A one-dimensional mixture of three Bose gases and one Fermi gas with contact repulsion

Spinless particles fill an infinite line, with ħ = 1, total density 1 and pair potentials λc δ(x − x′). We bound the ground-state energy per particle, E, at λ = 0.02, 0.1, 1 and 2.

Species | Density | Mass | c with A | c with B | c with C | c with D
A (boson) | 0.1 | 1 | 4 | 1 | 3 | 3
B (boson) | 0.1 | 1 | 1 | 4 | 2 | 4
C (boson) | 0.3 | 1 | 3 | 2 | 4 | 2
D (fermion) | 0.5 | 1 | 3 | 4 | 2 | –

Bounds on E and e(γ) are rounded outwards (lower ones down, upper ones up). Gaps come from the printed numbers.

A Lieb–Liniger gas of density n, inverse mass μ and coupling g has the energy density μn³e(γ)/2, with γ = g/(μn). Here e rises from γ at weak coupling to π²/3, and is enclosed from its integral equation, at the unrounded γ. The lowest state of any symmetry is bosonic, so this is a lower bound for any set of species that share μ and g. Split H into such pieces, where the μ's of those that hold a species add to at most its 1/mass, and the g's of those that hold a pair to at most its λc. The pieces' energies add to a lower bound. Like fermions never meet, so their coupling counts as ∞.

λ | Piece | n | μ | g | γ | e(γ) ≥ | Energy
0.02 | ABCD | 1 | 0.0086 | 0.02 | 2.33 | 1.1580 | 0.00498
0.02 | ACD | 0.9 | 0.0054 | 0.015 | 3.09 | 1.3744 | 0.00271
0.02 | BCD | 0.9 | 0.0019 | 0.005 | 2.92 | 1.3319 | 0.00092
0.02 | AC | 0.4 | 0.64 | 0.025 | 0.0977 | 0.085322 | 0.00175
0.02 | AD | 0.6 | 0.0024 | 0.02 | 13.9 | 2.5264 | 0.00065
0.02 | BC | 0.4 | 0.3441 | 0.0148 | 0.108 | 0.093310 | 0.00103
0.02 | BD | 0.6 | 0.0048 | 0.04 | 13.9 | 2.5264 | 0.00131
0.02 | B | 0.1 | 0.6406 | 0.0002 | 0.00312 | 0.0030212 | 1×10⁻⁶
0.02 | D | 0.5 | 0.9769 | ∞ | ∞ | 3.2898 | 0.20086
So E ≥ 0.2142. Unused coupling: AD 0.005, BC 0.0002, BD 0.015, CC 0.0002.
0.1 | ABCD | 1 | 0.043 | 0.1 | 2.33 | 1.158 | 0.0249
0.1 | BCD | 0.9 | 0.036 | 0.1 | 3.09 | 1.374 | 0.0180
0.1 | AC | 0.4 | 0.921 | 0.2 | 0.543 | 0.3920 | 0.0116
0.1 | AD | 0.6 | 0.012 | 0.1 | 13.9 | 2.526 | 0.0033
0.1 | BD | 0.6 | 0.024 | 0.2 | 13.9 | 2.526 | 0.0065
0.1 | D | 0.5 | 0.885 | ∞ | ∞ | 3.289 | 0.1819
So E ≥ 0.246. Unused coupling: AD 0.1.
1 | ABCD | 1 | 0.35 | 1 | 2.86 | 1.313 | 0.2298
1 | BCD | 0.9 | 0.28 | 1 | 3.97 | 1.577 | 0.1609
1 | AC | 0.4 | 0.37 | 1.4 | 9.46 | 2.271 | 0.0269
1 | AD | 0.6 | 0.16 | 1.55 | 16.1 | 2.613 | 0.0452
1 | BD | 0.6 | 0.21 | 2 | 15.9 | 2.604 | 0.0591
1 | A | 0.1 | 0.12 | 0.05 | 4.17 | 1.618 | 0.0001
So E ≥ 0.522. Unused coupling: AC 0.6, AD 0.45, CC 0.6.
2 | ABCD | 1 | 0.46 | 2 | 4.35 | 1.653 | 0.380
2 | ACD | 0.9 | 0.37 | 2 | 6.01 | 1.919 | 0.259
2 | AC | 0.4 | 0.12 | 2 | 41.7 | 2.996 | 0.012
2 | AD | 0.6 | 0.0498 | 2 | 66.9 | 3.101 | 0.017
2 | BC | 0.4 | 0.05 | 0.89 | 44.5 | 3.013 | 0.005
2 | BD | 0.6 | 0.12 | 4.8 | 66.7 | 3.101 | 0.040
2 | B | 0.1 | 0.37 | 0.31 | 8.38 | 2.181 | 0.0004
2 | D | 0.5 | 0.0002 | ∞ | ∞ | 3.289 | 0.00004
So E ≥ 0.71. Unused coupling: BC 1.11, BD 1.2, CC 1.11.

From above, a group of species shares one Lieb–Liniger wavefunction, with μ averaged over its particles and g over its pairs. Groups that overlap are independent, and add the mean field λc n n′ for each two of their species. Separate domains divide the line; n is then the density inside one, and its energy is weighted by its share.

λ | Group | Domain (share) | n | μ | g | γ | e(γ) ≤ | Energy
0.02 | AC | 1 (1) | 0.4 | 1 | 0.0725 | 0.181 | 0.1507 | 0.00482
0.02 | B | 1 (1) | 0.1 | 1 | 0.08 | 0.800 | 0.5372 | 0.00027
0.02 | D | 1 (1) | 0.5 | 1 | ∞ | ∞ | 3.290 | 0.20563
Mean field adds 0.01440, so E ≤ 0.2252.
0.1 | AC | 1 (1) | 0.4 | 1 | 0.3625 | 0.906 | 0.5925 | 0.0190
0.1 | B | 1 (1) | 0.1 | 1 | 0.4 | 4.00 | 1.585 | 0.0008
0.1 | D | 1 (1) | 0.5 | 1 | ∞ | ∞ | 3.290 | 0.2056
Mean field adds 0.0720, so E ≤ 0.298.
1 | A | 1 (0.16) | 0.625 | 1 | 4 | 6.40 | 1.972 | 0.0385
1 | B | 1 (0.16) | 0.625 | 1 | 4 | 6.40 | 1.972 | 0.0385
1 | C | 2 (0.84) | 5/14 | 1 | 4 | 11.2 | 2.390 | 0.0457
1 | D | 2 (0.84) | 25/42 | 1 | ∞ | ∞ | 3.290 | 0.2914
Mean field adds 0.4196, so E ≤ 0.834.
2 | A | 1 (0.15) | 2/3 | 1 | 8 | 12.0 | 2.435 | 0.054
2 | B | 1 (0.15) | 2/3 | 1 | 8 | 12.0 | 2.435 | 0.054
2 | C | 2 (0.28) | 15/14 | 1 | 8 | 7.47 | 2.094 | 0.361
2 | D | 3 (0.57) | 50/57 | 1 | ∞ | ∞ | 3.290 | 0.633
Mean field adds 0.133, so E ≤ 1.24.

Method | λ = 0.02 | λ = 0.1 | λ = 1 | λ = 2
E ≥, pieces of one species (0.09 s per λ) | 0.2090 | 0.217 | 0.242 | 0.24
E ≥, pieces of up to two species (0.1 s) | 0.2118 | 0.234 | 0.412 | 0.50
E ≥, pieces of up to three species (0.2 s) | 0.2139 | 0.244 | 0.492 | 0.64
E ≥, pieces of up to four species (0.2 s) | 0.2142 | 0.246 | 0.522 | 0.71
E ≤, all independent | 0.2253 | 0.299 | 1.053 | 1.87
E ≤, one group | 1.6450 | 1.645 | 1.645 | 1.65
E ≤, all apart | 0.3452 | 0.529 | 1.120 | 1.32
E ≤, best grouping | 0.2252 | 0.298 | 0.834 | 1.24
best gap/upper bound | 4.9% | 17% | 37% | 43%